A lower bound from overlapping impurity models for an acyclic C₁₄H₁₆ non-Kekulé diradical in the Hubbard model

The molecule is C₁₄H₁₆, with the SMILES [CH2]C=C(C=C)C=C(C=C)C=CC([CH2])=C. Its 14 carbons, numbered in that order, have one π orbital each, and the 13 bonds are 1–2–3–4–5, 6–7–8–9, 10–11–12–13, 3–6, 7–10 and 12–14. The Hamiltonian is H = −t Σ hᵢⱼ + U Σ nᵢ↑nᵢ↓, where hᵢⱼ = Σσ (c†ᵢσ cⱼσ + h.c.) hops along a bond. Here t = 1 and U = 2, so energies are in units of t.

We bound E₀, the lowest energy of this finite lattice model with 14 π electrons, by writing H as small impurity models plus free electrons.

Bounds are rounded outwards (lower ones down, upper ones up). Gaps and their percentages come from the printed numbers.

The Hückel levels are ±2.162, ±1.881, ±1.618, ±1, ±0.886, ±0.618 and 0 (twice), so 14 free electrons leave an open shell, with two in the two orbitals at 0. The best determinant found, with Sᶻ = 1, gives −9.959 and a matrix-product state of bond dimension 320 gives E₀ ≤ −10.829. The difference, 0.870, serves as the correlation energy.

Let P be the spin-summed density matrix of free electrons at a temperature τ. For τ = 0.5, the best of seven tried for single atoms, the chemical potential is 0.00 and the occupations, each rounded from its full value, are 1.97, 1.95, 1.92, 1.76, 1.71, 1.55, 1.00 (×2), 0.45, 0.29, 0.24, 0.08, 0.05 and 0.03. In P, atom i is tied to just one other orbital, its bath fᵢ ∝ Σ Pᵢⱼcⱼ over j ≠ i. Since 2n↑n↓ = (n − 1)² + (n − 1), we take from H, for each atom, the two-orbital piece (nᵢ − 1)² − vΣσ(c†ᵢσfᵢσ + h.c.), with fᵢ normalized. What remains has no interaction, and the lowest energies of all the parts add up to a lower bound, although the fᵢ overlap. A piece's lowest energy is 0.5 − √(0.25 + 4v²). Below, fᵢ is row i of 100P, rounded and without its smallest entries, for the first of the equivalent atoms; v is tuned; and the slack is the piece's mean in the symmetry-averaged trial state less its bound.

atoms | fᵢ ∝ | v | energy ≥ | slack
1, 5 | 67c₂ − 10c₆ − 9c₄ | 0.35 | −0.3603 | 0.062
2, 4 | 67c₁ + 48c₃ − 9c₅ − 7c₇ | 0.67 | −0.9303 | 0.050
3 | 51c₆ + 48c₂ + 48c₄ − 7c₈ − 7c₁₀ | 0.49 | −0.6002 | 0.124
6 | 51c₃ + 51c₇ − 10c₁ − 10c₅ − 10c₉ − 9c₁₁ | 0.45 | −0.5296 | 0.077
7 | 51c₆ + 49c₁₀ + 47c₈ − 7c₂ − 7c₄ − 6c₁₂ | 0.52 | −0.6540 | 0.124
8 | 67c₉ + 47c₇ − 8c₁₁ − 7c₃ | 0.68 | −0.9490 | 0.050
9 | 67c₈ − 10c₆ − 10c₁₀ | 0.33 | −0.3281 | 0.062
10 | 60c₁₁ + 49c₇ − 10c₉ − 10c₁₃ − 10c₁₄ − 7c₃ | 0.55 | −0.7084 | 0.063
11 | 60c₁₀ + 46c₁₂ − 9c₆ − 8c₈ | 0.42 | −0.4776 | 0.105
12 | 56c₁₃ + 56c₁₄ + 46c₁₁ − 6c₇ | 0.93 | −1.4261 | 0.073
13, 14 | 56c₁₂ − 10c₁₀ | 0.22 | −0.1661 | 0.105

The 14 pieces add up to at least −8.5864. H's one-body matrix less theirs has eigenvalues e = ±0.9215, ±0.5376, ±0.3014, ±0.0062, ±0.0012, ±0.0007 and 0 (twice), and the remainder is Σ e(n − 1) over those orbitals. With 14 electrons Σ e(n − 1) is at least −3.538, so E₀ ≥ −3.538 − 8.5864 = −12.1244. The 14 pieces' slacks add up to 1.112, which is 86% of the 1.2954 between this and the upper bound.

With P unrounded, τ sets how far the baths reach. A piece can also be a bond with its baths (orthogonalized to it and each other), any one-body terms and tuned shares of U. Each bound is found and verified in about 0.2 s for atoms and 0.8 s for bonds, and gaps are shares of the correlation energy.

τ | neighbours' share of Σ Pᵢⱼ², i ≠ j | E₀ ≥ from 14 atoms | gap | E₀ ≥ from 13 bonds | gap
0.1 | 91% | −12.277 | 166% | −11.450 | 71%
0.2 | 92% | −12.212 | 159% | −11.409 | 67%
0.3 | 94% | −12.129 | 149% | −11.351 | 60%
0.5 | 97% | −12.112 | 147% | −11.271 | 51%
0.7 | 99% | −12.215 | 159% | −11.246 | 48%
1 | 99.5% | −12.379 | 178% | −11.283 | 52%
2 | >99.9% | −12.598 | 203% | −11.402 | 66%

At τ = 0.7, the 15 connected triples with their baths (up to six orbitals, 30 s) give E₀ ≥ −11.046, a gap of 25%. Without baths, the bounds and gaps are −16.332 (633%) for atoms, −14.188 (386%) for bonds, −12.464 (188%) for triples and −11.622 (91%) for connected sets of four. At best, −11.046 ≤ E₀ ≤ −10.829. At other U, the best of those temperatures give:

U | best determinant | E₀ ≤ | τ | E₀ ≥ from atoms | gap | τ | E₀ ≥ from bonds | gap
0.5 | −14.678 | −14.743 | 0.1 | −15.102 | 552% | 0.2 | −14.852 | 168%
1 | −13.044 | −13.297 | 0.2 | −13.984 | 272% | 0.3 | −13.534 | 94%
4 | −6.039 | −7.425 | 1 | −9.311 | 136% | 1 | −7.961 | 39%
8 | −3.191 | −4.254 | 2 | −5.911 | 156% | 2 | −4.684 | 40%